Two-electron density-matrix bounds for cyanodiazomethane (C₂HN₃) with N1–N2 at 1.3 Å, (8e, 8o)

The model geometry is planar Cs, with these bond lengths in Å: N1–N2 1.12; C1–N2 1.26; C1–C2 1.41; C2–N3 1.15; C1–H 1.08. Angles: N1–N2–C1 180°, C1–C2–N3 180°, C2–C1–N2 122°, H–C1–N2 120°. From there N1–N2 is set to 1.3 Å, the pieces moving rigidly. H is the Coulomb Hamiltonian of 8 electrons in the 8 natural orbitals of a ¹A′ CASSCF/6-31G solution, with 13 inner orbitals (11 a′, 2 a″) kept full. This finite model is defined by its integrals in double precision, and its lower bounds say nothing about the continuum.

Orbitals (Cs labels; main atomic weights):
1 (a′): σ(C1–N2); N2 2s 41%, C1 2p 32%
2 (a′): σ(N1–N2); N1 2p 49%, N2 2p 33%
3 (a″): π(N1–N2); N1 2p 69%, N2 2p 21%
4 (a′): in-plane π(N1–N2); N2 2p 58%, N1 2p 40%
5 (a′): in-plane π*(N1–N2); N1 2p 59%, N2 2p 38%
6 (a″): π*(N1–N2, C1–N2); N2 2p 39%, N1 2p 30%
7 (a′): σ*(N1–N2); N1 2p 45%, N2 2s 26%
8 (a′): σ*(C1–N2); C1 2p 33%, N2 2p 24%, C1 2s 23%

The determinant Φ with occupations |22220000⟩ lies at −239.3844 hartree. E is H's lowest singlet eigenvalue, in millihartree (mEh) from there, and −E will be called the correlation energy. How closely does each positivity condition bound E, and what does it forbid?

Energy bounds are rounded outwards (lower ones down, upper ones up). The gaps and percentages that follow come from the printed numbers, and are rounded down where marked ≥.

⟨H⟩ is linear in the one- and two-electron density matrices (the moments), so its minimum under conditions that every state obeys is a lower bound, here certified in interval arithmetic. The minimizing moments are called the optimum. With annihilators a, occupations n = a†a and their total N, ⟨B†B⟩ ≥ 0 for any linear combination B of monomials aa (D), a†a† (Q) or a†a (G). For aaa (T1) or a†aa (T2), the three-electron terms cancel in ⟨B†B + BB†⟩ ≥ 0. The moments are spin-invariant, and obey the sum rules ⟨X(N − 8)⟩ = ⟨XS_z⟩ = 0 for X = 1 or a†a. So the 8 electrons form 10 singlet and 18 triplet pairs, as do the 8 holes. The 616 distinct moments fill blocks of these sizes.
operators | A′ | A″
D, Q, spin 0 | 24 | 12
D, Q, spin 1 | 16 | 12
G, spin 0 | 40 | 24
G, spin 1 | 40 | 24
T1, spin 1/2 | 94 | 74
T1, spin 3/2 | 26 | 30
T2, spin 1/2 | 288 | 224
T2, spin 3/2 | 120 | 104

H couples Φ by V = 191 mEh to a function with occupations |22202000⟩ that lies Δ = 706 above it, so those two alone reach about Δ/2 − √(V² + Δ²/4) = −48. Full CI (924 ¹A′ functions) gives a state Ψ with the leading weights |22220000⟩ 0.892, |22202000⟩ 0.028, |22111100⟩ 0.023, |22020200⟩ 0.017, |21211010⟩ 0.010, |21120110⟩ 0.0086 and occupations 1.989, 1.964, 1.921, 1.896, 0.106, 0.077, 0.037, 0.010. Ψ proves E ≤ −183.377 and is numerically exact, so a lower bound's gap to that is its own slack. Among cheaper upper bounds, CISD (87 functions) gives −164.0, CISDT (299 functions) gives −166.3 and CISDTQ (625 functions) gives −182.59.

In the ladder, Pauli caps each spin orbital at one electron. An eigenvalue is the least value of a condition's mean square over B with coefficients of norm 1, and the last column has those below −10⁻⁵ of the next two conditions, at each optimum.
conditions | E ≥ | gap | gap over −E | seconds | eigenvalues
D | −5536 | 5352.623 | 2919% | 0.2 | Q −3.0, G −12
D+Pauli | −3588 | 3404.623 | 1857% | 0.2 | Q −1.0, G −6.0
DQ | −1249 | 1065.623 | 581% | 0.2 | G −1.8, T1 −0.38
DG | −210.3 | 26.923 | 15% | 0.3 | Q −0.061, T1 −0.059
DQG | −202.19 | 18.813 | 10% | 0.3 | T1 −0.010, T2 −0.014
DQG+T1 | −191.99 | 8.613 | 4.7% | 0.7 | T2 −0.0053
DQG+T2 | −184.971 | 1.594 | 0.87% | 4.5 | –
DQG+T1+T2 | −184.971 | 1.594 | 0.87% | 7.0 | –

D alone lets orbital 1 [σ(C1–N2)] hold 3.87 electrons, and Pauli closes 36% of the D gap.

The D+Pauli optimum violates Q, for example on orbital 1 [σ(C1–N2)]. For B = a†₁↑a†₁↓, B†B = (1−n₁↑)(1−n₁↓) = 1 − n₁↑ − n₁↓ + n₁↑n₁↓ has the mean 0.003 in Ψ, but −0.851 in that optimum. In all, Q closes 69% of the D+Pauli gap. Imposing this inequality alone gives E ≥ −3284, or 13% of the gain from Q.

The DQ optimum violates G, for example on orbitals 5 [in-plane π*(N1–N2)] and 6 [π*(N1–N2, C1–N2)]. For B = a†₆↑a₅↑, B†B = n₅↑(1−n₆↑) = n₅↑ − n₅↑n₆↑ has the mean 0.047 in Ψ, but −0.111 in that optimum. In all, G closes 98% of the DQ gap. Imposing this inequality alone gives E ≥ −1240, or 0.9% of the gain from G. All of G on these 2 orbitals gives E ≥ −1240, or 0.9% of that gain.

The DG optimum violates Q, for example on orbitals 3 [π(N1–N2)], 4 [in-plane π(N1–N2)] and 5 [in-plane π*(N1–N2)]. Take B₁ = a†₅↑a†₅↓, B₂ = a†₄↑a†₄↓ and B₃ = a†₃↑a†₃↓.
rounded mean of | Ψ | DG
B₁†B₁ = (1−n₅↑)(1−n₅↓) = 1 − n₅↑ − n₅↓ + n₅↑n₅↓ | 0.928 | 0.926
B₂†B₂ = (1−n₄↑)(1−n₄↓) = 1 − n₄↑ − n₄↓ + n₄↑n₄↓ | 0.033 | 0.032
B₃†B₃ = (1−n₃↑)(1−n₃↓) = 1 − n₃↑ − n₃↓ + n₃↑n₃↓ | 0.022 | 0.017
B₁†B₂ = a₅↓a₅↑a†₄↑a†₄↓ = a†₄↑a†₄↓a₅↓a₅↑ | −0.170 | −0.189
B₁†B₃ = a₅↓a₅↑a†₃↑a†₃↓ = a†₃↑a†₃↓a₅↓a₅↑ | −0.028 | −0.055
B₂†B₃ = a₄↓a₄↑a†₃↑a†₃↓ = a†₃↑a†₃↓a₄↓a₄↑ | 0.007 | −0.015
For B = B₁ + 3B₂ + 2B₃, the last column gives ⟨B†B⟩ = 0.926 + 9×0.032 + 4×0.017 − 6×0.189 − 4×0.055 − 12×0.015 = −0.252, against 0.265 in Ψ. In all, Q closes 30% of the DG gap. Imposing this 3×3 block alone gives E ≥ −209.7, or 7.4% of the gain from Q. All of Q on these 3 orbitals gives E ≥ −209.7, or 7.4% of that gain.

The DQG optimum violates T1, for example on orbitals 3 [π(N1–N2)], 4 [in-plane π(N1–N2)] and 6 [π*(N1–N2, C1–N2)]. Take B₁ = a₆↓a₄↑a₃↑ and B₂ = a₆↑a₄↓a₃↑ (braces are anticommutators).
rounded mean of | Ψ | DQG
{B₁†, B₁} = n₃↑n₄↑n₆↓ + (1−n₃↑)(1−n₄↑)(1−n₆↓) = 1 − n₃↑ − n₄↑ − n₆↓ + n₃↑n₄↑ + n₃↑n₆↓ + n₄↑n₆↓ | 0.010 | 0.004
{B₂†, B₂} = n₃↑n₄↓n₆↑ + (1−n₃↑)(1−n₄↓)(1−n₆↑) | 0.004 | 0.003
{B₁†, B₂} = [n₃↑ + (1−n₃↑)]a†₄↑a†₆↓a₆↑a₄↓ = a†₄↑a†₆↓a₆↑a₄↓ | 0.004 | 0.008
In the last column the cross term's size exceeds the Cauchy–Schwarz limit √(0.004×0.003) = 0.003. For B = B₁ − B₂, ⟨B†B + BB†⟩ = 0.004 + 0.003 − 2×0.008 = −0.009, against 0.006 in Ψ. In all, T1 closes 54% of the DQG gap. Imposing this 2×2 block alone gives E ≥ −202.11, or 0.8% of the gain from T1. All of T1 on these 3 orbitals gives E ≥ −202.10, or 0.9% of that gain.

The DQG optimum violates T2, for example on orbitals 3 [π(N1–N2)], 5 [in-plane π*(N1–N2)] and 6 [π*(N1–N2, C1–N2)]. Take B₁ = a†₅↑a₆↑a₃↑ and B₂ = a†₅↓a₆↑a₃↓.
rounded mean of | Ψ | DQG
{B₁†, B₁} = n₃↑(1−n₅↑)n₆↑ + (1−n₃↑)n₅↑(1−n₆↑) = n₅↑ − n₃↑n₅↑ + n₃↑n₆↑ − n₅↑n₆↑ | 0.005 | 0.003
{B₂†, B₂} = n₃↓(1−n₅↓)n₆↑ + (1−n₃↓)n₅↓(1−n₆↑) | 0.011 | 0.003
{B₁†, B₂} = −[n₆↑ + (1−n₆↑)]a†₃↑a†₅↓a₅↑a₃↓ = −a†₃↑a†₅↓a₅↑a₃↓ | −0.004 | −0.007
In the last column the cross term's size exceeds the Cauchy–Schwarz limit √(0.003×0.003) = 0.003. For B = B₁ + B₂, ⟨B†B + BB†⟩ = 0.003 + 0.003 − 2×0.007 = −0.008, against 0.008 in Ψ. In all, T2 closes 92% of the DQG gap. Imposing this 2×2 block alone gives E ≥ −202.11, or 0.5% of the gain from T2. All of T2 on these 3 orbitals gives E ≥ −202.02, or 1.0% of that gain.

The DQG+T1 optimum violates T2, for example on orbitals 2 [σ(N1–N2)], 3 [π(N1–N2)], 4 [in-plane π(N1–N2)] and 6 [π*(N1–N2, C1–N2)]. Take B₁ = a†₄↓a₄↑a₃↑, B₂ = a†₂↓a₃↑a₂↑ and B₃ = a†₆↓a₆↑a₃↑.
rounded mean of | Ψ | DQG+T1
{B₁†, B₁} = n₃↑n₄↑(1−n₄↓) + (1−n₃↑)(1−n₄↑)n₄↓ = n₄↓ + n₃↑n₄↑ − n₃↑n₄↓ − n₄↑n₄↓ | 0.01195 | 0.01137
{B₂†, B₂} = n₂↑(1−n₂↓)n₃↑ + (1−n₂↑)n₂↓(1−n₃↑) | 0.00956 | 0.00909
{B₃†, B₃} = n₃↑n₆↑(1−n₆↓) + (1−n₃↑)(1−n₆↑)n₆↓ | 0.00411 | 0.00417
{B₁†, B₂} = −[n₃↑ + (1−n₃↑)]a†₂↓a†₄↑a₄↓a₂↑ = −a†₂↓a†₄↑a₄↓a₂↑ | 0.00314 | 0.00412
{B₁†, B₃} = [n₃↑ + (1−n₃↑)]a†₄↑a†₆↓a₆↑a₄↓ = a†₄↑a†₆↓a₆↑a₄↓ | 0.00378 | 0.00534
{B₂†, B₃} = −[n₃↑ + (1−n₃↑)]a†₂↑a†₆↓a₆↑a₂↓ = −a†₂↑a†₆↓a₆↑a₂↓ | −0.00146 | −0.00228
For B = B₁ − B₂ − 2B₃, the last column gives ⟨B†B + BB†⟩ = 0.01137 + 0.00909 + 4×0.00417 − 2×0.00412 − 4×0.00534 − 4×0.00228 = −0.00158, against 0.01071 in Ψ. In all, T2 closes 81% of the DQG+T1 gap. Imposing this 3×3 block alone gives E ≥ −191.97, or 0.3% of the gain from T2. All of T2 on these 4 orbitals gives E ≥ −191.96, or 0.4% of that gain.

The optima's moments, here and above, are uncertified. In this selection, n with no arrow counts both spins, and S is an orbital's spin.
rounded mean of | Ψ | DQG+T1+T2 | DQG+T1 | DQG | DQ
n₁ | 1.989 | 1.989 | 1.987 | 1.983 | 1.822
n₂ | 1.964 | 1.963 | 1.960 | 1.960 | 1.573
n₃ | 1.921 | 1.918 | 1.914 | 1.906 | 1.561
n₄ | 1.896 | 1.894 | 1.889 | 1.882 | 1.569
n₅ | 0.106 | 0.108 | 0.114 | 0.122 | 0.431
n₆ | 0.077 | 0.081 | 0.084 | 0.091 | 0.439
n₇ | 0.037 | 0.037 | 0.041 | 0.041 | 0.428
n₈ | 0.010 | 0.010 | 0.011 | 0.015 | 0.177
a†₅↑a†₅↓a₄↓a₄↑ | −0.170 | −0.171 | −0.177 | −0.180 | −0.431
a†₆↑a†₆↓a₃↓a₃↑ | −0.136 | −0.138 | −0.142 | −0.148 | −0.405
a†₇↑a†₇↓a₂↓a₂↑ | −0.070 | −0.071 | −0.077 | −0.076 | −0.282
S₄·S₅ | −0.020 | −0.020 | −0.021 | −0.019 | −0.010
S₃·S₆ | −0.019 | −0.019 | −0.022 | −0.019 | −0.030

So −184.971 ≤ E ≤ −183.377. CISD provably holds at least 164.0/202.19 ≥ 81.1% of the correlation energy by DQG, and 164.0/184.971 ≥ 88.6% by DQG+T1+T2.